Is there a gap in a qubit chain with the moves 0010 ↔ 1000 and 1010 ↔ 1100?

Each site of an infinite chain has the states |0⟩, |1⟩, and H = Σhᵢ, where hᵢ acts on 4 consecutive sites as P₁ + P₂ + P₃, with orthogonal projectors on
P₁: |0010⟩ − 2|1000⟩
P₂: 3|1010⟩ − |1100⟩
P₃: the span of |0000⟩, |0011⟩, |0101⟩
Bound Δ, the infimum of the positive spectrum over all finite defects and domain walls between zero-energy states.

All bounds are rounded outwards (lower ones down, upper ones up). The percentage width comes from the printed bounds, as does the percentage after “at least”, which is rounded down.

The moves conserve the count N(1). Up to period 3, the repeating patterns on which no term acts are 1 and 011.

Upper bounds. H maps a finite defect in such patterns only to other shapes and positions of it, and any positive level among these is at least Δ. A search of hundreds of defects for low levels gave these examples:
- …111 0011010 111…, …111 0011100 111…, …111 01011010 111… and …111 01011100 111… form a closed class, which stays in place. On it 10H = [[30,−3,−3,0], [−3,22,0,−3], [−3,0,38,−3], [0,−3,−3,30]]. Here the lowest level is 2.
- …111 00 111… and …111 010 111… form a closed class, which stays in place. On it 10H = [[11,−3], [−3,19]]. Here the lowest level is 1.

On 5 sites, h₁+h₂ splits the strings on which it acts into connected classes:
00000: 2
00001 (and 5 more with this spectrum): 1
00010 01000 (and 1 more with this spectrum): [[1,−2], [−2,4]]/5, eigenvalues 0, 1
00100 10000: [[1,−2], [−2,9]]/5, characteristic polynomial 5x² − 10x + 1, eigenvalues (5 − 2√5)/5, (5 + 2√5)/5
00101 10001: [[6,−2], [−2,4]]/5, characteristic polynomial 5x² − 10x + 4, eigenvalues (5 − √5)/5, (5 + √5)/5
01010 01100 (and 1 more with this spectrum): [[19,−3], [−3,1]]/10, characteristic polynomial 10x² − 20x + 1, eigenvalues (10 − 3√10)/10, (10 + 3√10)/10
10010 10100 11000: [[2,0,−4], [0,9,−3], [−4,−3,9]]/10, characteristic polynomial x(25x² − 50x + 23), eigenvalues 0, (5 − √2)/5, (5 + √2)/5

On 7 sites, h₁+h₂+h₃+h₄ has these lowest classes:
0001001 0100001: [[1,−2], [−2,9]]/5, characteristic polynomial 5x² − 10x + 1, eigenvalues (5 − 2√5)/5, (5 + 2√5)/5
0101010 0101100 0110010 0110100 0111000: [[38,−3,−3,0,0], [−3,11,0,0,0], [−3,0,3,0,−4], [0,0,0,9,−3], [0,0,−4,−3,9]]/10, characteristic polynomial 2500x⁵ − 17500x⁴ + 38475x³ − 34475x² + 11522x − 558, eigenvalues 0.0578, 0.727, 1.07, 1.29, …
0110101 0111001 (and 1 more with this spectrum): [[19,−3], [−3,1]]/10, characteristic polynomial 10x² − 20x + 1, eigenvalues (10 − 3√10)/10, (10 + 3√10)/10
1010101 1011001 1100101 1101001 1110001: [[38,−3,−3,0,0], [−3,1,0,0,0], [−3,0,13,0,−4], [0,0,0,9,−3], [0,0,−4,−3,9]]/10, characteristic polynomial 2500x⁵ − 17500x⁴ + 37975x³ − 32075x² + 9622x − 558, eigenvalues 0.0752, 0.482, 1.02, 1.56, …
1101010 1101100 1110010 1110100 1111000: [[28,−3,−3,0,0], [−3,1,0,0,0], [−3,0,3,0,−4], [0,0,0,9,−3], [0,0,−4,−3,9]]/10, characteristic polynomial 2500x⁵ − 12500x⁴ + 18225x³ − 8725x² + 842x − 18, eigenvalues 0.0303, 0.0887, 0.726, 1.29, …

A short certificate, checked exactly, is M = 0.3{h₁,h₂} + 0.4{h₂,h₃} + 0.15{h₃,h₄} + 0.1{h₄,h₅} + 0.05{h₅,h₆} + 0.4{h₁,h₃} + 0.4{h₂,h₄} + 0.15{h₃,h₅} + 0.05{h₄,h₆} + 0.5{h₁,h₄} + 0.35{h₂,h₅} + 0.15{h₃,h₆} + 0.6{h₁,h₅} + 0.4{h₂,h₆} + {h₁,h₆} + ΣᵢΣ_P aᵢ(P) Pᵢ ≥ 0, where h = ΣP:
projector | a₁, a₂, a₃, a₄, a₅, a₆ | 1 − Σa
P₁ | −0.15, 0.1, 0.05, 0.45, 0.2, 0.11 | 0.24
P₂ | 0.1, 0.2, 0.1, 0.2, 0.1, 0.06 | 0.24
P₃ | 0.01, 0.05, 0.4, 0.05, 0.1, 0.15 | 0.24
The anticommutators have total weight 1 at each distance up to 5, as in H², and farther terms commute and have products ≥ 0. So the translates of M add up to at most H² − 0.24H, and Δ ≥ 0.24.

Lower bounds. Let εₘ be the least nonzero level of m consecutive terms with open ends. Terms more than 3 apart commute, so their products are ≥ 0, and ‖h‖ ≤ 1. Squaring the block and adding its translates, as Knabe did, then gives Δ ≥ (mεₘ − 3²)/(m − 3), which no length below makes positive. More flexibly, a semidefinite program makes Σᵢⱼhᵢhⱼ/(m − |i − j|) − γΣhᵢ/m + Y⊗1 − 1⊗Y ≥ 0 on the block, where Y acts on the excited states of m − 1 terms, within each class of strings that they connect. Over all translates Y cancels and only distant products are missing, so H² ≥ γH and Δ ≥ γ.
m | largest matrix | εₘ ≥ | in the class of | unknowns in Y | γ | seconds
4 | 9 | 0.0303 | 1101010 | 90 | fails (≈ −0.0011) | 0.08
5 | 19 | 0.0303 | 01101010 | 257 | 0.409 | 0.5
6 | 29 | 0.0303 | 011101010 | 812 | 0.436 | 2
7 | 62 | 0.0303 | 0111101010 | 2478 | 0.637 | 11
8 | 103 | 0.0303 | 01101101010 | 8331 | 0.688 | 148
9 | 207 | 0.0303 | 011011101010 | – | not run | 0.3

What mattered at m = 6. Each version of that inequality is limited by a worst block state (uncertified), whose products at distance 0, 1, … add up to about the best γ, in units of its energy. With Y = 0 it has ≈0, ≈0, ≈0, 51, <1, 49% of its energy on successive terms (averaged over degenerate states), whereas Y forces equal shares.
version | % of its energy in the leading parts of h | products by distance | γ
Y = 0 | P₂: 99, P₁: 1, the rest: <1 | 1.000, −0.004, −1.364, ≈0, ≈0, ≈0 | none
no products beyond distance 3 | P₁: 50, P₃: 49, P₂: 1 | 1.0000, −0.6652, 0.1293, −0.4547 | 0.00945
full | P₁: 67, P₃: 32, P₂: 1 | 1.000, −0.622, 0.097, −0.377, 0.318, 0.021 | 0.436

So 0.688 ≤ Δ ≤ 1, a width of 31% of the upper bound. The level ε₉ ≤ 0.0304, with ≈0, ≈0, ≈0, ≈0, ≈0, ≈0, 24, 64, 12% of its energy on successive terms (averaged over its degenerate states), lies at least 95% below Δ: the ends put it inside the bulk gap.